Inner projections for two particles on a sphere around a magnetic monopole, with van der Waals repulsion

Two charged particles on a sphere that is pierced evenly by three flux quanta have H = ½(π₁² + π₂²) + V, with V = 20/r⁶ along the chord r, for unit radius. The π are kinetic momenta, every Landau level is kept, and there is no Zeeman term. E is the second level with total angular momentum 0, whose states are spatially antisymmetric.

Bounds are rounded outwards (lower ones down, upper ones up). Gaps come from the printed numbers.

Write the state as f(r) times the free state in the lowest Landau level. On f, H = 3/2 + K + V, and means ⟨…⟩ have the weight r⁷ on [0, 2]. Here Krᵏ = ¼k(k + 8) rᵏ − k(k + 6) rᵏ⁻², so Kr = −7/r + (9/4)r and Kr² = −16 + 5r². Its levels are 0, 5, 12, 21, … ⟨Krᵏ⟩ = 0 and ⟨r⟩ = 16/9 give ⟨r⁻¹⟩ = 4/7, ⟨r²⟩ = 16/5, ⟨r³⟩ = 64/11, ⟨r⁴⟩ = 32/3, ⟨r⁵⟩ = 256/13, ⟨r⁶⟩ = 256/7, ⟨r⁷⟩ = 1024/15, ⟨r⁸⟩ = 128, ⟨r⁹⟩ = 4096/17 and ⟨r¹⁰⟩ = 4096/9.

Schwarz's inequality gives V ≥ |g⟩⟨g|/⟨g²/V⟩ for any g. Choosing g = (K − ε)f makes this weaker repulsion solvable: it lifts as many of K's levels above ε as the quadratic form G = ⟨fg⟩ + ⟨g²/V⟩ has negative directions. Try f = 1 − (5/16)r², with Kf = 5 − (25/16)r² and 1/V = r⁶/20:
⟨f²⟩ = ⟨1 − (5/8)r² + (25/256)r⁴⟩ = 1 − 2 + 25/24 = 1/24
⟨r⁶f²⟩ = ⟨r⁶ − (5/8)r⁸ + (25/256)r¹⁰⟩ = 256/7 − 80 + 400/9 = 64/63.
So G = (16/315)(ε − 5)² − (1/24)(ε − 5), negative from 5.000 to 5.820. Hence E − 3/2 ≥ 5.820.

At ε = 7.413, one of two levels must be lifted:
f = 1 − 1.736r + 0.6486r²
g = 12.152/r − 17.7906 + 8.962968r − 1.5650718r²
⟨fg⟩ ≈ −0.01124172
⟨g²/V⟩ ≈ 0.01124075.
G ≈ −0.00000097 < 0, so E − 3/2 ≥ 7.413. Bazley's projection on 2, 3, 4, 8 and 16 of K's eigenfunctions gives 6.255, 7.276, 7.471, 7.48723 and 7.48803060.

Building f from the first n of 1, r, r², …, with Rayleigh–Ritz in the same, encloses E − 3/2. Gaps are relative to V's shift of this level, about 2.49.
n | lower | upper | gap | time
3 | 7.41 | 8.14 | 29% | 10 ms
4 | 7.459 | 7.520 | 2.4% | 10 ms
6 | 7.4871 | 7.4946 | 0.30% | 20 ms
8 | 7.4877 | 7.4891 | 0.056% | 40 ms
12 | 7.488027 | 7.488044 | 0.00068% | 70 ms
16 | 7.4880311 | 7.4880325 | 5.6×10⁻⁵% | 0.12 s
24 | 7.4880314523 | 7.4880314541 | 7.2×10⁻⁸% | 0.25 s
So 8.9880314523 ≤ E ≤ 8.9880314541.